Classical spins with Dzyaloshinskii–Moriya terms on the diamond lattice, with J₁, D₁ and J₃

The infinite diamond lattice has sites (0,0,0), (1,1,1), repeated with periods (2,2,0), (2,0,2) and (0,2,2), with metric R² = x² + y² + z². Each site has a classical unit vector S in three dimensions, and each pair of class 1 has the energy J₁ S·S′ + D₁ n·(S×S′) and each pair of class 3 has the energy J₃ S·S′. For the separation (x, y, z) from S to S′, n is the shortest integer vector along it.

class | R² | example | pairs per site
1 | 3 | (0,0,0) to (1,1,1) | 2
3 | 11 | (0,0,0) to (−3,1,1) | 6

Bound the ground-state energy per site, E₀, for (J₁, D₁, J₃) = (−2, 6, 1), (1, 4, 1), (−1, 3, −1) and (1, −6, −1).

Decimal bounds are rounded outwards (lower ones down, upper ones up). Gaps come from the printed bounds.

The Luttinger–Tisza method relaxes |S| = 1 on every site to ⟨|S|²⟩ = 1 on average. The energy is then a quadratic form in Fourier modes, so E₀ ≥ min λ(k), where λ is the lowest eigenvalue of Λ = ½ Σ M e^(ik·r), summed over the separations r from one sublattice to another, with M the matrix of a bond S·MS′. Here k·r = ux + vy + wz, and the sublattices are those of (0,0,0) and (1,1,1). The nonzero upper entries are
Λ(1x,2x) = Λ(1y,2y) = Λ(1z,2z) = 2J₁(cos u cos v cos w − i sin u sin v sin w) + 2J₃(cos 3u cos v cos w + i sin 3u sin v sin w + cos u cos 3v cos w + i sin u sin 3v sin w + cos u cos v cos 3w + i sin u sin v sin 3w)
Λ(1x,2y) = 2D₁(i cos u cos v sin w − sin u sin v cos w)
Λ(1x,2z) = −2D₁(i cos u sin v cos w − sin u cos v sin w)
Λ(1y,2x) = −2D₁(i cos u cos v sin w − sin u sin v cos w)
Λ(1y,2z) = −2D₁(cos u sin v sin w − i sin u cos v cos w)
Λ(1z,2x) = 2D₁(i cos u sin v cos w − sin u cos v sin w)
Λ(1z,2y) = 2D₁(cos u sin v sin w − i sin u cos v cos w)

Symmetric points of the zone, with some exact eigenvalues, are:
k₁ = (0°, 0°, 0°): −2J₁ − 6J₃ (×3), 2J₁ + 6J₃ (×3)
k₂ = (90°, 0°, 0°): −2D₁ (×2), 0 (×2), 2D₁ (×2)
k₃ = (90°, 45°, 0°): −2D₁ (×2), 0 (×2), 2D₁ (×2)
k₄ = (45°, 45°, 45°): J₁ − 3J₃, 3J₃ − J₁, and four more

For (−2, 6, 1), the largest singular value of M is √112 in class 1 and 1 in class 3, so term by term E₀ ≥ −2·√112 − 6·1 ≥ −27.17.
In floating point, λ = −2, −12, −12, −11.5326 at the symmetric points. The least found is −13.1914, at k = (65.7°, 35.9°, 0°). A grid of N steps along each reciprocal period misses at most B(2π/N)²/8, where B sums bounds on Λ's second derivatives in those phases. With B = 225/8, the grids N = 8, 64, 8192 (refined only where needed, in interval arithmetic) have the least λ = −13.1209, −13.1901, −13.19137, and so prove E₀ ≥ −15.3, −13.224, −13.1914, in 30 s. The eigenvector there is elliptical, with axis ratio 0.80 on the first sublattice.
Noncoplanar spins, optimized in the 8-site cell with periods (2,0,2), (2,4,−2), (−2,2,4) (directions not listed), have energies per site, coupling by coupling, of (−1.1575, −10.9290, −0.9289) and E ≤ −13.0154. Coplanar spins at azimuth k·r + φ on the site at r (one φ for each sublattice), with k = (90°, 17.6°, 90°), φ = (0°, 90°), all at polar angle 90° (as whenever none is given), turning right-handedly about (0,1,0) and averaged over a common phase, have energies (−1.20948, −11.43829, −0.38358) and E ≤ −13.0313. So −13.1914 ≤ E₀ ≤ −13.0313. Relative to the size of the upper bound, the gaps were 108% (terms) and 1.2% (Luttinger–Tisza).

For (1, 4, 1), the largest singular value of M is 7 in class 1 and 1 in class 3, so term by term E₀ ≥ −2·7 − 6·1 = −20.
Here λ = −8, −8, −8, −7.2111 at the symmetric points. The least found is −9.3764, at k = (20.9°, 0°, 0°). With B = 45/2, the grids N = 8, 64, 8192 have the least λ = −9.3701, −9.3737, −9.3764, and so prove E₀ ≥ −11.2, −9.401, −9.3765, in 4 s.
Coplanar spins, optimized in the 8-site cell with periods (2,2,0), (2,−2,0), (0,0,8) (directions not listed), have energies (−1.41421, −5.65685, −1.41421) and E ≤ −8.4852. Coplanar spins with k = (20.9°, 0°, 0°), φ = (0°, 180°), turning right-handedly about (1,0,0) and averaged over a common phase, have energies (−1.8684, −2.8539, −4.6541) and E ≤ −9.3764. So −9.3765 ≤ E₀ ≤ −9.3764. The gaps were 113% (terms) and 0.0011% (Luttinger–Tisza, all from the grid and rounding).

For (−1, 3, −1), the largest singular value of M is √28 in class 1 and 1 in class 3, so term by term E₀ ≥ −2·√28 − 6·1 ≥ −16.59.
Here λ = −8, −6, −6, −5.5678 at the symmetric points. The least found is −8.7627, at k = (15°, 0°, 0°). With B = 81/4, the grids N = 8, 64, 8192 have the least λ = −8.6506, −8.7601, −8.76268, and so prove E₀ ≥ −10.3, −8.785, −8.7627, in 5 s.
Parallel spins along (0,0,−1) have energies (−2, 0, −6) and E = −8. Coplanar spins with k = (0°, 0°, −15°), φ = (0°, 0°), turning right-handedly about (0,0,1) and averaged over a common phase, have energies (−1.93185, −1.55291, −5.27792) and E ≤ −8.7626. So −8.7627 ≤ E₀ ≤ −8.7626. The gaps were 89% (terms) and 0.0011% (Luttinger–Tisza, all from the grid and rounding).

For (1, −6, −1), the largest singular value of M is √109 in class 1 and 1 in class 3, so term by term E₀ ≥ −2·√109 − 6·1 ≥ −26.89.
Here λ = −4, −12, −12, −11.1355 at the symmetric points. The least found is −12.7128, at k = (68.9°, 40°, 0°). With B = 27, the grids N = 8, 64, 8192 have the least λ = −12.7036, −12.7116, −12.7128, and so prove E₀ ≥ −14.8, −12.745, −12.7129, in 30 s. The eigenvector there is elliptical, with axis ratio 0.73 on the first sublattice.
Noncoplanar spins, optimized in the 8-site cell with periods (2,0,2), (2,4,−2), (−2,2,4) (directions not listed), have energies (−0.5578, −11.0157, −0.8733) and E ≤ −12.4468. Coplanar spins with k = (90°, 90°, 13°), φ = (0°, −90°), turning right-handedly about (0,0,1) and averaged over a common phase, have energies (−0.4499, −11.6924, −0.3588) and E ≤ −12.5011. So −12.7129 ≤ E₀ ≤ −12.5011. The gaps were 115% (terms) and 1.7% (Luttinger–Tisza).